Euler–Rayleigh sums for a confined well in three dimensions

(a) A particle in three dimensions is kept in r < 1, with ψ = 0 at r = 1. It has H = p² − λv, with ħ = 1 and v = r⁴. Enclose the coupling λ₁ above which it has a negative level with angular momentum ℓ = 1. Also bound the next such coupling λ₂ with the same symmetry.
(b) As in (a), with ℓ = 3.

Bounds are rounded outwards (lower ones down, upper ones up). Gaps and percentages come from the rounded numbers as printed.

(a) Writing ψ = rYf(r), with Y a spherical harmonic, makes f a radial function in 5 dimensions, with ∇²f = f″ + 4f′/r and weight r⁴. The wall sets f(1) = 0. The regular solution of −∇²f = λvf is Σ(−λ)ᵏfₖ, with f₀ = 1, and each rⁿ in vfₖ puts rⁿ⁺²/((n + 2)(n + 5)) into fₖ₊₁. With cₖ = fₖ(1), Σ(−λ)ᵏcₖ is entire of order ½ and equals Π(1 − λ/λⱼ). Newton's identities give sₖ = Σλⱼ⁻ᵏ, and sₖ^(−1/k) < λ₁ < sₖ₋₁/sₖ.

Order 1:
  f₁ = r⁶/54
  c₁ = 1/54
  s₁ = c₁ = 1/54
so λ₁ ≥ 54.

Order 2:
  f₂ = r¹²/9720
  c₂ = 1/9720
  s₂ = c₁s₁ − 2c₂ = 1/2916 − 1/4860 = 1/7290
so λ₁ ≥ 85.3 and λ₁ ≤ 135.

Order 3:
  f₃ = r¹⁸/3674160
  c₃ = 1/3674160
  s₃ = c₁s₂ − c₂s₁ + 3c₃ = 1/393660 − 1/524880 + 1/1224720 = 1/688905
so λ₁ ≥ 88.31 and λ₁ ≤ 94.5.

Order 4:
  f₄ = r²⁴/2380855680
  c₄ = 1/2380855680
  s₄ = c₁s₃ − c₂s₂ + c₃s₁ − 4c₄ = 1/37200870 − 1/70858800 + 1/198404640 − 1/595213920 = 1/62001450
so λ₁ ≥ 88.736 and λ₁ ≤ 90.

So 88.736 ≤ λ₁ ≤ 90.000, a gap of 1.4% of λ₁ itself. Numerically (uncertified) λ₁ ≈ 88.8264. On the same scale the lower bounds 54.000, 85.300, 88.310 and 88.736 miss it by 39%, 4.0%, 0.58% and 0.10%, and the upper bounds 135.000, 94.500 and 90.000 by 52%, 6.4% and 1.3%.

Removing the first term from s₂, which works best, gives λ₂ ≥ (1/7290 − 1/90²)^(−1/2) ≥ 270, against about 355.3 (uncertified).

(b) Writing ψ = r³Yf(r), with Y a spherical harmonic, makes f a radial function in 9 dimensions, with ∇²f = f″ + 8f′/r and weight r⁸. The regular solution of −∇²f = λvf is Σ(−λ)ᵏfₖ, with f₀ = 1, and each rⁿ in vfₖ puts rⁿ⁺²/((n + 2)(n + 9)) into fₖ₊₁.

Order 1:
  f₁ = r⁶/78
  c₁ = 1/78
  s₁ = c₁ = 1/78
so λ₁ ≥ 78.

Order 2:
  f₂ = r¹²/17784
  c₂ = 1/17784
  s₂ = c₁s₁ − 2c₂ = 1/6084 − 1/8892 = 1/19266
so λ₁ ≥ 138.8 and λ₁ ≤ 247.

Order 3:
  f₃ = r¹⁸/8002800
  c₃ = 1/8002800
  s₃ = c₁s₂ − c₂s₁ + 3c₃ = 1/1502748 − 1/1387152 + 1/2667600 = 1/3130725
so λ₁ ≥ 146.2 and λ₁ ≤ 162.5.

So 146.2 ≤ λ₁ ≤ 162.5, a gap of 11% of λ₁ itself. Numerically (uncertified) λ₁ ≈ 147.98. On the same scale the lower bounds 78.0, 138.8 and 146.2 miss it by 47%, 6.2% and 1.2%, and the upper bounds 247.0 and 162.5 by 67% and 9.8%.

Removing the first term from s₂, which works best, gives λ₂ ≥ (1/19266 − 1/162.5²)^(−1/2) ≥ 266.9, against about 473.6 (uncertified).